Temple's bound with a proved gap for the dication of isobenzofulvene in the Hubbard model

The neutral parent is C₁₀H₈, with the SMILES C=C1C=C2C=CC=CC2=C1. Its 10 carbons, numbered in that order, have one π orbital each, and the 11 bonds are 1–2–…–10, 2–10 and 4–9. The Hamiltonian is H = −Σ tᵢⱼhᵢⱼ + U Σ nᵢ↑nᵢ↓, where hᵢⱼ = Σσ (c†ᵢσ cⱼσ + h.c.) hops along a bond. The hopping tᵢⱼ is 1.1 on 1–2, 3–4, 5–6, 7–8 and 9–10, and 0.9 on the other bonds, with U = 0.75.

With eight π electrons and total spin 0, this finite lattice model has 13,860 multiplets, with energies E₀ ≤ E₁ ≤ …. We bound E₀ from both sides, using only products of the Hamiltonian with vectors.

Bounds are rounded outwards: lower ones (including Temple's ρ) down, and upper ones (the mean energies) up. Differences and percentages come from the printed numbers.

Temple's inequality says that a state with mean energy m and variance σ² gives E₀ ≥ m − σ²/(ρ − m), provided that m < ρ ≤ E₁. It follows from ⟨(H − E₀)(H − ρ)⟩ ≥ 0. A Ritz value for E₁ is an upper bound, so it can't serve as ρ. But the repulsion is positive, so no level Eⱼ falls as U grows, and at U = 0 all are known. The Hückel levels are −2.3140, −1.6568, −1.2492, −0.9890, −0.4148, 0.2376, 1.0509, 1.3148, 1.8712 and 2.1492. Listing their occupations from the lowest up, the free singlets begin:

level | occupations | energy
E₀ | 2222 | −12.4180
E₁ | 22211 | −11.8438
E₂ | 22121 | −11.5836
E₃ | 22202 | −11.2696
E₄ | 222101 | −11.1914
E₅ | 21221 | −11.1760
E₆ | 22112 | −11.0094
E₇ | 221201 | −10.9312
E₈ | 22022 | −10.7492
E₉ | 222011 | −10.6172

The free E₁ gives ρ = −11.844, but at U = 0.75 the best trial state has m = −11.261627, which is above it. So start from E₉ ≥ −10.618 and raise U in steps, with the start and the steps planned from the numerical low spectrum up to the final U. Eⱼ ≥ x means that at most j levels lie below x, so finding i of them in a window under x leaves at most j − i below the window, there and at all larger U. Residuals verify each value to 10⁻⁴ (0.2 s in all, without the planning).

U | known | eigenvalues found below that | conclusion
0.05 | E₉ ≥ −10.618 | −10.6670 | E₈ ≥ −10.668
0.15 | E₈ ≥ −10.668 | −10.6826, −10.7662, −10.9290, −10.9405, −11.0123 | E₃ ≥ −11.013
0.3 | E₃ ≥ −11.013 | −11.0796 | E₂ ≥ −11.080
0.5 | E₂ ≥ −11.080 | −11.0885 | E₁ ≥ −11.089

So ρ = −11.089 is valid at U = 0.75, whereas such a chain from E₆ or E₈ is estimated to end near −11.31 or −11.23. The trial states are Lanczos vectors grown from the free ground singlet, which has Σ⟨nᵢ↑nᵢ↓⟩ = 0.122 + 0.266 + 2×0.075 + 2×0.232 + 2×0.149 + 2×0.181 = 1.662, and so m ≈ −12.4180 + 0.75×1.662. The tridiagonal matrix begins with −11.17, −5.67, −5.11, −2.34, −2.43 on its diagonal and 0.66, 1.85, 3.34, 4.21 beside it. Lehmann's bound is Temple's for the vector of the same Krylov space that makes it highest. Widths are shares of the 0.0906 that m gains in all.

Lanczos steps | m ≥ E₀ | σ² | ρ − m | Temple | width | Lehmann | width
0 | −11.171 | 0.434 | 0.082 | −16.5 | 5882% | −16.5 | 5882%
1 | −11.248 | 0.0473 | 0.159 | −11.55 | 333% | −11.52 | 300%
2 | −11.257 | 0.0171 | 0.168 | −11.36 | 114% | −11.330 | 81%
3 | −11.259 | 0.00633 | 0.170 | −11.297 | 42% | −11.284 | 28%
4 | −11.2608 | 0.00335 | 0.1718 | −11.281 | 22% | −11.272 | 12%
6 | −11.2614 | 0.000766 | 0.1724 | −11.2659 | 5.0% | −11.2638 | 2.6%
8 | −11.261578 | 0.000229 | 0.172578 | −11.2630 | 1.6% | −11.26219 | 0.68%
10 | −11.261617 | 0.000056 | 0.172617 | −11.26195 | 0.37% | −11.26178 | 0.18%
12 | −11.261627 | 0.0000142 | 0.172627 | −11.261710 | 0.092% | −11.261667 | 0.044%

Taking E₀ ≈ −11.261627, after one step the upper bound is off by 0.014 and Temple's by 0.29. The inequality allows the admixed states to sit at ρ, 0.173 above E₀, while their typical excitation energy σ²/(m − E₀) is 0.0473/0.014 ≈ 3.4. The numerical E₁ ≈ −10.742 in place of ρ would narrow Temple's last bracket by a factor of 3.01. Temple's last bound is −11.261710, and Lehmann's best gives −11.261667 ≤ E₀ ≤ −11.261627. This singlet is nondegenerate, with the next at least 0.172627 higher.